Exactly solvable pieces for the spin-1/2 Heisenberg model on a planar tiling (3⁴; 3².5.3.5; 3.5.3.5), J = (1, 1, 1, 1)

Spins 1/2 sit on an infinite planar tiling with the polygons (3⁴; 3².5.3.5; 3.5.3.5) around its vertices. Its 2D cell has twelve sites (A1 to A8, B1, B2, C1, C2), and A7(−1,0) is A7 shifted by (−1,0) cells. Each cell's 28 bonds form four symmetry classes:
class 1, J₁ = 1: A1–A2, A1–A8, A2–A3, A3–A8, A4–A5, A4–A7, A5–A6, A6–A7 (making squares)
class 2, J₂ = 1: A1–A7(−1,0), A2–A4, A3–A5(0,−1), A6–A8(1,1) (making dimers)
class 3, J₃ = 1: A1–B1, A2–B2, A3–B1(0,−1), A4–B2, A5–B1, A6–B2(0,1), A7–B1(1,0), A8–B2(−1,0) (making four-arm stars)
class 4, J₄ = 1: A1–C1, A2–C1, A3–C1, A4–C2, A5–C2, A6–C2, A7–C2, A8–C1 (making four-arm stars)
H = Σ J Sᵢ·Sⱼ counts each bond once, with ħ = 1. Bound the ground-state energy per site, e.

Decimal bounds are rounded outwards (lower ones down, upper ones up). Gaps and percentages come from the printed numbers.

Let cₖ be the mean of ⟨S·S⟩ over class k. The classes have 2/3, 1/3, 2/3 and 2/3 bonds per site, so e = (2/3)c₁ + (1/3)c₂ + (2/3)c₃ + (2/3)c₄. An operator inequality on a small piece, averaged over its symmetry copies, constrains c₁, c₂, c₃ and c₄ in any state. Minimizing e under such constraints gives a lower bound. A piece's sites are numbered as listed, and a sum of spins shares its letter with its quantum number.

Single bonds allow −3/4 ≤ c₁, c₂, c₃, c₄ ≤ 1/4, so e ≥ −7/4, with the optimum c = (−3/4, −3/4, −3/4, −3/4).

Stars.
(a) On the four-arm star {B1, A1, A5, A3(0,1), A7(−1,0)}, K = S₂+S₃+S₄+S₅ and T = S₁+K give S₁·K = (1/2)T(T+1) − (1/2)K(K+1) − 3/8, with minimum −3/2 at (K, T) = (2, 3/2) (next −1 at (1, 1/2), then 0 at (0, 1/2)). Its four bonds of class 3 give 4c₃ ≥ −3/2, which the last optimum's −3 violates.
(b) The four-arm star {C1, A1, A2, A3, A8} has the levels of (a). Its four bonds of class 4 give 4c₄ ≥ −3/2, which the last optimum's −3 violates.
(c) On the five-arm star {A1, A2, A8, B1, C1, A7(−1,0)}, K = S₂+…+S₆ and T = S₁+K give S₁·K = (1/2)T(T+1) − (1/2)K(K+1) − 3/8, with minimum −7/4 at (K, T) = (5/2, 2) (next −5/4 at (3/2, 1), then −3/4 at (1/2, 0)). Its bonds 1–2, 1–3 (class 1), 1–6 (class 2), 1–4 (class 3) and 1–5 (class 4) give 2c₁ + c₂ + c₃ + c₄ ≥ −7/4, which the last optimum's −15/4 violates.
By (a), (b) and (c), e = (1/12)(4c₃) + (1/12)(4c₄) + (1/3)(2c₁ + c₂ + c₃ + c₄) ≥ −1/8 − 1/8 − 7/12 = −5/6, now at c = (−1/4, −1/2, −3/8, −3/8).

Simplices.
(d) On the triangle {A1, B1, A7(−1,0)}, T = S₁+S₂+S₃ gives S₁·S₂ + S₁·S₃ + S₂·S₃ = (1/2)T(T+1) − 9/8, with minimum −3/4 at T = 1/2 (next 3/4 at 3/2). Its bonds 1–3 (class 2) and 1–2, 2–3 (class 3) give c₂ + 2c₃ ≥ −3/4, which the last optimum's −5/4 violates.
(e) The triangle {A1, A8, C1} has the levels of (d). Its bonds 1–2 (class 1) and 1–3, 2–3 (class 4) give c₁ + 2c₄ ≥ −3/4, which the last optimum's −1 violates.
The new optimum also rests on a piece of an earlier kind.
(f) On the two-arm star {A1, A2, A8}, K = S₂+S₃ and T = S₁+K give S₁·K = (1/2)T(T+1) − (1/2)K(K+1) − 3/8, with minimum −1 at (K, T) = (1, 1/2) (next 0 at (0, 1/2), then 1/2 at (1, 3/2)). Its two bonds of class 1 give 2c₁ ≥ −1, which the last optimum's −1/2 satisfies.
By (f), (d) and (e), e = (1/6)(2c₁) + (1/3)(c₂ + 2c₃) + (1/3)(c₁ + 2c₄) ≥ −1/6 − 1/4 − 1/4 = −2/3, now at c = (−1/2, −1/4, −1/4, −1/8).

Complete multipartite pieces.
(g) On the square pyramid {C1, A1, A3, A2, A8}, K = S₂+S₃, L = S₄+S₅ and T = S₁+K+L give S₁·K + S₁·L + K·L = (1/2)T(T+1) − (1/2)L(L+1) − (1/2)K(K+1) − 3/8, with minimum −2 at (K, L, T) = (1, 1, 1/2) (next −1 at (0, 1, 1/2)), up to swapping like groups of sites. Its bonds 2–4, 2–5, 3–4, 3–5 (class 1) and 1–2, 1–3, 1–4, 1–5 (class 4) give 4c₁ + 4c₄ ≥ −2, which the last optimum's −5/2 violates.
By (d) and (g), e = (1/3)(c₂ + 2c₃) + (1/6)(4c₁ + 4c₄) ≥ −1/4 − 1/3 = −7/12, now at c = (−1/4, −3/4, 0, −1/4).

Pieces with weighted inner bonds.
(h) On the bow tie {B1, A1, A7(−1,0), A5, A3(0,1)}, K = S₂+S₃, L = S₄+S₅, M = K+L and T = S₁+M give 2S₁·M + S₄·S₅ + S₂·S₃ = T(T+1) − M(M+1) + (1/2)L(L+1) + (1/2)K(K+1) − 9/4, with minimum −5/2 at (K, L, M, T) = (0, 1, 1, 1/2) and (1, 1, 2, 3/2) (next −3/2 at (0, 0, 0, 1/2) and (1, 1, 1, 1/2)), up to swapping like groups of sites. Its bonds 2–3, 4–5 (class 2) and 1–2, 1–3, 1–4, 1–5 (class 3), counted with their weights, give 2c₂ + 8c₃ ≥ −5/2, which the last optimum's −3/2 satisfies.
(i) On the 6-site piece {A1, B1, A7(−1,0), C1, A2, A8}, K = S₂+S₃, L = S₅+S₆, M = S₄+L, N = K+M and T = S₁+N give 6S₁·N + 2S₄·L + 3S₂·S₃ = 3T(T+1) − 3N(N+1) + M(M+1) − L(L+1) + (3/2)K(K+1) − 21/4, with minimum −35/4 at (K, L, M, N, T) = (0, 1, 1/2, 1/2, 0), (0, 1, 3/2, 3/2, 1), (1, 1, 1/2, 3/2, 1) and (1, 1, 3/2, 5/2, 2) (next −27/4 at (0, 0, 1/2, 1/2, 0) and (1, 0, 1/2, 3/2, 1)). Its bonds 1–5, 1–6 (class 1), 1–3 (class 2), 1–2, 2–3 (class 3) and 1–4, 4–5, 4–6 (class 4), counted with their weights, give 12c₁ + 6c₂ + 9c₃ + 10c₄ ≥ −35/4, which the last optimum's −10 violates.
By (e), (g), (h) and (i), e = (4/45)(c₁ + 2c₄) + (1/90)(4c₁ + 4c₄) + (1/30)(2c₂ + 8c₃) + (2/45)(12c₁ + 6c₂ + 9c₃ + 10c₄) ≥ −1/15 − 1/45 − 1/12 − 7/18 = −101/180, now at c = (−1/4, −7/60, −17/60, −1/4).

Trial states give upper bounds.
Point the spins in a plane, with A1 at 0°, A2 at 150°, A3 at 0°, A4 at 30°, A5 at 240°, A6 at 30°, A7 at 240°, A8 at 150°, B1 at 120°, B2 at 270°, C1 at 255°, C2 at 135° in every cell. Then c₁ = (1/4)cos 150°, c₂ = (1/4)cos 120°, c₃ = (1/4)cos 120° and c₄ = (1/4)cos 105°, so e ≤ −0.3124.
Put A2, A5, A7 and A8 down and A1, A3, A4, A6, B1, B2, C1 and C2 up in every cell. Then 8 of 8, 4 of 4, 4 of 8 and 4 of 8 bonds are antiparallel, so c = (−1/4, −1/4, 0, 0) and e ≤ −1/4 = −0.25.
On each antiparallel bond, with i up and j down, now apply exp(−2iθ SˣᵢSʸⱼ), and write s = sin θ, u = cos θ. These gates commute, and a partner of spin S shortens a site's mean spin by u^(2S). Summing 2S over a site's partners gives m = 3 (A1, A3, A4, A6), 5 (A2, A5, A7, A8) and 2 (B1, B2, C1, C2). With g = uᵐ⁻¹, a gated bond's ⟨S·S⟩ is multiplied by gᵢgⱼ + s(gᵢ + gⱼ), and any other's by u^(2S) for each partner that its ends don't share:
  c₁ = −(1/4)u⁶ − (1/4)su² − (1/4)su⁴
  c₂ = −(1/4)u⁶ − (1/4)su² − (1/4)su⁴
  c₃ = (1/8)u³ − (1/8)u⁵ − (1/8)su − (1/8)su⁴
  c₄ = (1/8)u − (1/8)u⁵ − (1/8)su − (1/8)su⁴
At s = 0.32, c ≈ (−0.3171, −0.3171, −0.0592, −0.0471) and e ≤ −0.3879.
Or isolate the braced squares {A8, C1, A1, A3} and {A7, C2, A4, A6} and the bonds {A2, B2} and {A5, B1}, repeated in every cell. Rotation-averaged ground states make all other bonds vanish. On {A8, C1, A1, A3}, K = S₃+S₄ and T = S₁+S₂+K give S₁·S₂ + S₁·K + S₂·K = (1/2)T(T+1) − (1/2)K(K+1) − 3/4, with minimum −7/4 at (K, T) = (1, 0). So e ≤ (−2 × 7/4 − 2 × 3/4)/12 = −5/12 < −0.4166.

Each row keeps the pieces above it, except in the last column. Gaps run from the exact fractions above to the −5/12 of the product of pieces, relative to its magnitude.
pieces added | inequalities kept for these pieces (the strongest for each left side) | e ≥ | gap | e ≥ from these and single bonds
single bonds | 8 | −1.7500 | 320% | −1.7500
stars | 21 | −0.8334 | 100% | −0.8334
simplices | 2 | −0.6667 | 60% | −0.7500
complete multipartite pieces | 3 | −0.5834 | 40% | −1.0834
pieces with weighted inner bonds | 55 | −0.5612 | 35% | −0.5630
The last column also rests on:
  2c₁ + 4c₄ ≥ −3/2, from weights 2 (3–4) and 1 (1–3, 1–4, 2–3, 2–4) on the braced square {A1, A3, A2, C1}
  6c₁ + 3c₃ + 5c₄ ≥ −4, from weights 3 (1–2, 1–3, 1–4, 1–5) and 1 (3–4, 3–5) on the 5-site piece {A1, B1, C1, A2, A8}
  for simplices, e = (1/3)c₁ + (1/3)(c₂ + 2c₃) + (1/3)(c₁ + 2c₄) ≥ −1/4 − 1/4 − 1/4 = −3/4
  for complete multipartite pieces, e = (1/3)c₂ + (2/3)c₃ + (1/6)(4c₁ + 4c₄) ≥ −1/4 − 1/2 − 1/3 = −13/12
  for pieces with weighted inner bonds, e = (1/21)(2c₁ + 4c₄) + (3/98)(2c₂ + 8c₃) + (2/441)(6c₁ + 3c₃ + 5c₄) + (20/441)(12c₁ + 6c₂ + 9c₃ + 10c₄) ≥ −1/14 − 15/196 − 8/441 − 25/63 = −331/588
Of the inequalities kept in all rows together, 70 aren't printed above, as no bound in the table needs them.

So −0.5612 ≤ e ≤ −0.4166. With e ≤ −5/12, single bonds and the lettered inequalities force −0.500 ≤ c₁ ≤ 0.125; c₃ ≥ −0.375; c₄ ≥ −0.375.

Varying J₃ alone also uses:
  2c₁ + 2c₂ + 3c₄ ≥ −9/4, from weights 2 (1–2, 1–3, 1–4) and 1 (3–4) on the tailed triangle {A1, A7(−1,0), A2, C1}
  2c₁ + 2c₂ + 3c₃ + 3c₄ ≥ −5/2, from weights 2 (1–2, 1–3, 1–4, 1–5) and 1 (2–3, 4–5) on the bow tie {A1, A2, C1, B1, A7(−1,0)}
  2c₁ + 8c₄ ≥ −5/2, from weights 2 (1–2, 1–3, 1–4, 1–5) and 1 (2–3, 4–5) on the bow tie {C1, A1, A8, A2, A3}
  6c₁ + 3c₂ + 5c₄ ≥ −4, from weights 3 (1–2, 1–3, 1–4, 1–5) and 1 (3–4, 3–5) on the 5-site piece {A1, A7(−1,0), C1, A2, A8}
The bound is then a broken line:
J₃ | optimal c | e ≥
0 to 3/4 | (−15/92, −51/92, −1/12, −25/92) | −131/276 − (1/18)J₃
3/4 to 29/38 | (−15/92, −43/92, −13/92, −25/92) | −41/92 − (13/138)J₃
29/38 to 31/38 | (−15/76, −1/4, −1/4, −5/19) | −89/228 − (1/6)J₃
31/38 to 2 | (−1/4, −7/60, −17/60, −1/4) | −67/180 − (17/90)J₃